Order of two Bloch levels at A in a hexagonal lattice with space group P3̄m1

A particle in the infinite continuum has H = −∇² + V, with

V = 0.2 C₁ − 0.3 C₂
C₁ = cos(x + z) + cos(y − z) + cos(x − y − z)
C₂ = cos(x − z) + cos(y + z) + cos(x − y + z)

The coordinates are the phases bᵢ·r of the cell's reciprocal basis, so ∇² = ∂x² + ∂x∂y + ∂y² + 1.5∂z², with energies in units of ħ²b₁²/2m. Reciprocal vectors G = (h, j, l) have integer entries, and |G|² = h² + hj + j² + 1.5l².

At Bloch vector k = (0, 0, 1/2), sector A is even under (x, y, z) → (−x, −x + y, −z) and (x − y, x, −z). Sector B is even under (−x + y, y, z), and odd under (y, −x + y, −z). Bound their lowest levels, E_A and E_B, and Δ = E_B − E_A.

Bounds are rounded outwards (lower ones down, upper ones up). Percentages and bounds on Δ come from the printed numbers.

Term by term V ≥ −(0.2×3 + 0.3×3) = −1.5, and subdividing the cell proves V ≥ v = −1.31.

Sector A has symmetrized waves of kinetic energy 0.375, 1.375, 1.375, …, of which ten are needed.

function | kinetic energy t | mean square
f₁ = cos(z/2) | 0.375 | 1/2
f₂ = cos(x + z/2) + cos(y − z/2) + cos(x − y − z/2) | 1.375 | 3/2
f₃ = cos(x − z/2) + cos(y + z/2) + cos(x − y + z/2) | 1.375 | 3/2
f₄ = [cos(2x − y) + cos(x − 2y) + cos(x + y)] cos(z/2) | 3.375 | 3/4
f₅ = cos(3z/2) | 3.375 | 1/2
f₆ = cos(2x + z/2) + cos(2y − z/2) + cos(2x − 2y − z/2) | 4.375 | 3/2
f₇ = cos(x + 3z/2) + cos(y − 3z/2) + cos(x − y − 3z/2) | 4.375 | 3/2
f₈ = cos(x − 3z/2) + cos(y + 3z/2) + cos(x − y + 3z/2) | 4.375 | 3/2
f₉ = [cos(2x − y) + cos(x − 2y) + cos(x + y)] cos(3z/2) | 6.375 | 3/4
f₁₀ = cos(2x − 3z/2) + cos(2y + 3z/2) + cos(2x − 2y + 3z/2) | 7.375 | 3/2

C₁f₁ = (1/2) f₂ + (1/2) f₇
C₂f₁ = (1/2) f₃ + (1/2) f₈
Vf₁ = 0.1 f₂ − 0.15 f₃ + 0.1 f₇ − 0.15 f₈
C₁f₃ = f₃ + (3/2) f₅ + (1/2) f₆ + f₉
C₂f₃ = (3/2) f₁ + f₄ + f₇ + (1/2) f₁₀
Vf₃ = −0.45 f₁ + 0.2 f₃ − 0.3 f₄ + 0.3 f₅ + 0.1 f₆ − 0.3 f₇ + 0.2 f₉ − 0.15 f₁₀

So f₁ has energy θ = 0.375, and squared couplings (after normalization) w₂ = 0.1²×3 = 0.03, w₃ = 0.15²×3 = 0.0675, w₇ = 0.1²×3 = 0.03 and w₈ = 0.15²×3 = 0.0675. Orthogonal to f₁ and f₃, H ≥ t + v ≥ 1.375 − 1.31 = 0.065. So E = −0.026 is a lower bound if the Schur complement of H − E on f₁ and f₃ is nonnegative. Each other function lowers that by at most the product of its couplings over t + v − E, which leaves 1/2 × [[a, b], [b, c]], with
a = 0.401 − 0.03/0.091 − 0.0975/3.091 ≥ 0.0397
c = 4.803 − 0.225/2.091 − 0.3/3.091 − 0.06/5.091 − 0.0675/6.091 ≥ 4.5754
|b| = |−0.45 + 0.09/3.091| ≤ 0.4209
As a > 0 and ac ≥ b², E_A ≥ −0.026. From above, f₁ + u f₃ has energy (0.375 − 0.9 u + 4.725 u²)/(1 + 3 u²), and u = 0.12 gives E_A ≤ 0.322.

Sector B starts at t = 0.375, 1.375, 1.375, …, of which ten are needed.

function | t | mean square
g₁ = sin(z/2) | 0.375 | 1/2
g₂ = sin(x + z/2) − sin(y − z/2) − sin(x − y − z/2) | 1.375 | 3/2
g₃ = sin(x − z/2) − sin(y + z/2) − sin(x − y + z/2) | 1.375 | 3/2
g₄ = [cos(2x − y) + cos(x − 2y) + cos(x + y)] sin(z/2) | 3.375 | 3/4
g₅ = sin(3z/2) | 3.375 | 1/2
g₆ = sin(2x + z/2) − sin(2y − z/2) − sin(2x − 2y − z/2) | 4.375 | 3/2
g₇ = sin(x + 3z/2) − sin(y − 3z/2) − sin(x − y − 3z/2) | 4.375 | 3/2
g₈ = sin(x − 3z/2) − sin(y + 3z/2) − sin(x − y + 3z/2) | 4.375 | 3/2
g₉ = [cos(2x − y) + cos(x − 2y) + cos(x + y)] sin(3z/2) | 6.375 | 3/4
g₁₀ = sin(2x − 3z/2) − sin(2y + 3z/2) − sin(2x − 2y + 3z/2) | 7.375 | 3/2

C₁g₁ = −(1/2) g₂ + (1/2) g₇
C₂g₁ = (1/2) g₃ − (1/2) g₈
Vg₁ = −0.1 g₂ − 0.15 g₃ + 0.1 g₇ + 0.15 g₈
C₁g₃ = −g₃ − (3/2) g₅ + (1/2) g₆ − g₉
C₂g₃ = (3/2) g₁ + g₄ − g₇ + (1/2) g₁₀
Vg₃ = −0.45 g₁ − 0.2 g₃ − 0.3 g₄ − 0.3 g₅ + 0.1 g₆ + 0.3 g₇ − 0.2 g₉ − 0.15 g₁₀

Here θ = 0.375, and w₂ = 0.1²×3 = 0.03, w₃ = 0.15²×3 = 0.0675, w₇ = 0.1²×3 = 0.03 and w₈ = 0.15²×3 = 0.0675. Keeping g₁ and g₃, with E = −0.033 below 1.375 − 1.31:
a = 0.408 − 0.03/0.098 − 0.0975/3.098 ≥ 0.0704
c = 3.624 − 0.225/2.098 − 0.3/3.098 − 0.06/5.098 − 0.0675/6.098 ≥ 3.397
|b| = |−0.45 − 0.09/3.098| ≤ 0.4791
As a > 0 and ac ≥ b², E_B ≥ −0.033. From above, g₁ + u g₃ has energy (0.375 − 0.9 u + 3.525 u²)/(1 + 3 u²), and u = 0.17 gives E_B ≤ 0.299.

So far −0.355 ≤ Δ ≤ 0.325, which leaves the order open. Now let P project on a sector's n functions of least kinetic energy, listed above or not. Ritz's upper bound ignores the rest. Schur's lower bound keeps the couplings to them, but lowers V to −1.31 among them. Aronszajn's lowers W = V + 1.31 ≥ 0 to WP(PWP)⁻¹PW, and also bounds the second level, which Temple's inequality needs.

sector | n | Ritz (upper) | Schur | Aronszajn | Temple | (upper − best lower)/splitting | time
A | 1 | 0.38 | −0.14 | −0.09 | no bound | 4784% | 5 ms
A | 3 | 0.285 | 0.240 | 0.243 | 0.126 | 427% | 4 ms
A | 9 | 0.2552 | 0.2534 | 0.2534 | 0.2435 | 18% | 5 ms
A | 21 | 0.253782 | 0.253741 | 0.253742 | 0.253218 | 0.41% | 6 ms
A | 49 | 0.25374572 | 0.25374568 | 0.25374568 | 0.25374501 | 0.00041% | 10 ms
B | 1 | 0.38 | −0.14 | −0.09 | no bound | 4784% | 5 ms
B | 3 | 0.279 | 0.229 | 0.233 | 0.128 | 468% | 5 ms
B | 9 | 0.2453 | 0.2436 | 0.2436 | 0.2358 | 17% | 5 ms
B | 21 | 0.243975 | 0.243914 | 0.243915 | 0.243275 | 0.61% | 6 ms
B | 49 | 0.24392061 | 0.24392056 | 0.24392056 | 0.24391959 | 0.00051% | 10 ms

Hence −0.00982516 ≤ Δ ≤ −0.00982507, and B is lower. Among all the levels at this k (uncertified), E_A is band 2 and E_B is band 1.

First-order perturbation theory gives Δ = 0, missing the splitting. Second order gives 0.375 − 0.0975/1 − 0.0975/4 ≈ 0.25313 for A, which is provably too low, by about 6.3% of |Δ|. For B it gives 0.375 − 0.0975/1 − 0.0975/4 ≈ 0.25313, which is provably too high, by about 94% of |Δ|.

Against E_A ≈ 0.253746, at n = 9 the Ritz value, 0.255172, is 0.001426 too high and the Schur bound, 0.253418, is 0.000328 too low. The omitted part of the state has mean kinetic energy 6.8 and mean potential −0.2 (uncertified), where the bound assumes −1.31. Giving every omitted function the least of their kinetic energies, 6.375, makes the Schur bound 0.253205, which multiplies its error by 1.6. Using the floor −1.5 instead makes the Schur bound 0.253350, which multiplies its error by 1.2.